The lowest S° level of three bosons on a centre of charge 13, from its neighbours in Z

Three identical spinless bosons of unit mass and charge −1 move around a fixed charge Z = 13. In the continuum and in atomic units, H = Σᵢ(pᵢ²/2 − 13/rᵢ) + Σᵢ<ⱼ 1/rᵢⱼ. The sector S° has L = 0 and odd parity, with multiplets at E₁ ≤ E₂ ≤ …. Separate calculations give lower bounds on E₁ for two other values of the attracting charge Z, and for each a trial state with kinetic energy at most T, ⟨Σ1/rᵢ⟩ at least A and repulsion at most B:
Z | E₁ ≥ | T | A | B
10 | −19.53250 | 19.53248 | 4.06443 | 1.57945
18 | −65.60391 | 65.60384 | 7.45338 | 2.95325
What do these prove about E₁ at Z = 13, with no new integrals?

Bounds are rounded outwards (lower ones down, upper ones up), with square roots rounded up and E₁/Z² down. Gaps come from the printed bounds.

E₁ is a minimum over states, so each row gives an upper bound T − 13A + B. Shrinking all lengths by s makes that s²T − s(13A − B), whose least value is −(13A − B)²/(4T).
From Z = 10: 13A − B = 51.25814, so E₁ ≤ −31.72566 as it stands, and E₁ ≤ −33.62856 at s ≈ 1.3121.
From Z = 18: 13A − B = 93.94069, so E₁ ≤ −28.33685 as it stands, and E₁ ≤ −33.62933 at s ≈ 0.7160.

Without repulsion the sector begins with 2p3p4p and 2p3d4d at −35.79514, so E₁ ≥ −(61/288)Z² ≥ −35.79514. Gaps below are measured from −33.62933, relative to the 2.16581 between these two.

1. In lengths 1/Z, H/Z² has a unit attracting charge and a positive repulsion of strength 1/Z. So E₁/Z² can only rise as Z falls, and E₁ ≥ (13/18)² × (−65.60391) ≥ −34.21933, a gap of 27%.
2. A minimum of linear functions of Z is concave, and lies above its chords. As 13 = (5/8)·10 + (3/8)·18, E₁ ≥ (5/8)(−19.53250) + (3/8)(−65.60391) ≥ −36.80928, a gap of 147%. Even −(61/288)Z² alone would lose (61/288) × 3 × 5 = 3.18 to this chord, against the 3.18 lost here.
3. Likewise E₁/Z² is concave in 1/Z. As 1/13 = (25/52)/10 + (27/52)/18, E₁ ≥ 169[(25/52)(−0.19532500) + (27/52)(−0.20248121)] ≥ −33.63789, a gap of 0.40%.
4. By the dilation above, √(−E₁) is a maximum of the linear functions (ZA − B)/(2√T), so it's convex in Z. Then √(−E₁) ≤ (5/8) × 4.4195589 + (3/8) × 8.0996241, and E₁ ≥ −33.63517, a gap of 0.27%.
5. Its slope never exceeds the limit √(61/288), so Z = 10 alone gives √(−E₁) ≤ 4.4195589 + 3 × 0.4602234, and E₁ ≥ −33.64266, a gap of 0.62%.

Thus −33.63517 ≤ E₁ ≤ −33.62933, by step 4. Uncertified, an interpolation of separate variational energies at Z = 4, 6, 10 and 18 gives E₁ ≈ −33.63210, and step 4 with those energies as inputs gives −33.63513. So of the gap of 0.00584, about 0.00277 is in the borrowed trial state, 0.00303 in the chord and 0.00004 in the given lower bounds.